Bounds on the magnetization curve of the spin-1/2 Heisenberg antiferromagnet on a four-coordinated trigonal net, J = (3/4, 1, 1/3)

Spins 1/2 sit on an infinite four-coordinated trigonal net. Its 3D cell has six sites (A1 to A6), and A2(1,0,0) is A2 shifted by (1,0,0) cells. Each cell's twelve bonds form three symmetry classes:
class 1, J₁ = 3/4: A1–A2(1,0,0), A3–A6, A4–A5(−1,0,0) (making dimers)
class 2, J₂ = 1: A1–A2, A3–A6(−1,0,0), A4–A5 (making dimers)
class 3, J₃ = 1/3: A1–A4, A1–A6(0,−1,0), A2–A3, A2–A5(0,−1,1), A3–A4(0,0,1), A5–A6 (making hexagons)
H = Σ J Sᵢ·Sⱼ − h Σ Sᶻᵢ counts each bond once, with ħ = 1. Bound the ground-state energy per site e at every h ≥ 0, and the field h* at which all spins become polarized.

Decimal bounds and ranges are rounded outwards (lower ends down, upper ends up). Gaps come from the rounded bounds.

Let c₁, c₂, c₃ be the mean of ⟨S·S⟩ over each class, and m that of ⟨Sᶻ⟩. Then e = (3/8)c₁ + (1/2)c₂ + (1/3)c₃ − hm. A piece with total spin T has Tᶻ ≤ T, so any rising line under its levels, plotted against T, is an operator inequality in Tᶻ. Averaged over the piece's symmetry copies, it holds for these means in any state. S₁, S₂, … are a piece's spins as listed, and a sum of spins shares its letter with its quantum number.

The bond A1–A2(1,0,0) has levels −3/4, 1/4 at T = 0, 1, so c₁ ≥ max[−3/4, 2m − 3/4].
The bond A1–A2 likewise gives c₂ ≥ max[−3/4, 2m − 3/4].
The bond A1–A4 likewise gives c₃ ≥ max[−3/4, 2m − 3/4].
(a) On the three-arm star {A1, A2, A4, A2(1,0,0)}, K = S₂+S₃+S₄ and T = S₁+K give S₁·K = (1/2)T(T+1) − (1/2)K(K+1) − 3/8. Its lowest level for each T is −3/4, −5/4, 3/4 at T = 0, 1, 2, and Tᶻ averages to 4m. So
  c₁ + c₂ + c₃ ≥ max[−5/4, 8m − 13/4].
(b) On the four-arm star {A1, A2, A4, A2(1,0,0), A6(0,−1,0)}, K = S₂+S₃+S₄+S₅ and T = S₁+K give S₁·K = (1/2)T(T+1) − (1/2)K(K+1) − 3/8. Its lowest level for each T is −1, −3/2, 1 at T = 1/2, 3/2, 5/2, and Tᶻ averages to 5m. So
  c₁ + c₂ + 2c₃ ≥ max[−3/2, (25/2)m − 21/4].

Minimizing e under these, with c₁ ≤ 1/4, c₂ ≤ 1/4, c₃ ≤ 1/4 and |m| ≤ 1/2, gives a broken line:
h | optimal c₁, c₂, c₃ | optimal m | e ≥
0 to 5/12 | −3/4, −3/4, 1/4 | 0 | −55/96
5/12 to 13/12 | −1/2, −1/2, −1/4 | 1/8 | −25/48 − (1/8)h
13/12 to 29/12 | −3/8, −3/8, −3/8 | 3/16 | −29/64 − (3/16)h
above 29/12 | 1/4, 1/4, 1/4 | 1/2 | 29/96 − (1/2)h
As e is concave in h, and its slope is at least −1/2, only the corners need proof, each by a positive combination of the inequalities:
  h = 0: e = (1/24)c₁ + (1/6)c₂ + (1/3)(c₁ + c₂ + c₃) ≥ −1/32 − 1/8 − 5/12 = −55/96
  h = 5/12: e = (1/24)(c₁ − 2m) + (1/6)(c₂ − 2m) + (1/3)(c₁ + c₂ + c₃) ≥ −1/32 − 1/8 − 5/12 = −55/96
  h = 13/12: e = (5/24)(c₁ − 2m) + (1/3)(c₂ − 2m) + (1/6)(c₁ + c₂ + 2c₃) ≥ −5/32 − 1/4 − 1/4 = −21/32
  h = 29/12: e = (3/8)(c₁ − 2m) + (1/2)(c₂ − 2m) + (1/3)(c₃ − 2m) ≥ −9/32 − 3/8 − 1/4 = −29/32

Trial states give upper bounds. In the cone state the spins have azimuth 0° at A1, 180° at A2, 0° at A3, 180° at A4, 0° at A5, 180° at A6 in every cell, and one polar angle θ. So e ≤ −(29/96) sin²θ + (29/96) cos²θ − (1/2)h cos θ, which is least at cos θ = (12/29)h, up to 1.
State 1 has each class-2 bond at its lowest level with T = Tᶻ = 0: c₁ = 0, c₂ = −3/4, c₃ = 0 and m = 0, so e ≤ −3/8.
State 2 has all spins up: c₁ = 1/4, c₂ = 1/4, c₃ = 1/4 and m = 1/2, so e ≤ 29/96 − (1/2)h.

The pieces are added one at a time below. Gaps are relative to 0.375, the size of the trial energy at h = 0. The last column is what the inequalities allow once e is at most the trial energy, before that is rounded.
h | e ≥ from bonds | with (a) | with (b) | e ≤ | gap | m over its saturated value
0 | −0.907 | −0.573 | −0.573 | −0.375 (state 1) | 53% | ≤ 0.44
0.5 | −0.907 | −0.587 | −0.584 | −0.375 (state 1) | 56% | ≤ 0.56
1 | −0.907 | −0.671 | −0.646 | −0.405 (cone) | 64% | ≤ 0.71
1.5 | −0.907 | −0.754 | −0.735 | −0.534 (cone) | 54% | ≤ 0.82
2 | −0.907 | −0.837 | −0.829 | −0.715 (cone) | 30% | 0.18 to 0.92

Above h = 29/12 the lower bound equals the polarized state's energy, so h* ≤ 29/12 < 2.417. The cone is lower than that state up to h = 29/12. So h* = 29/12 exactly.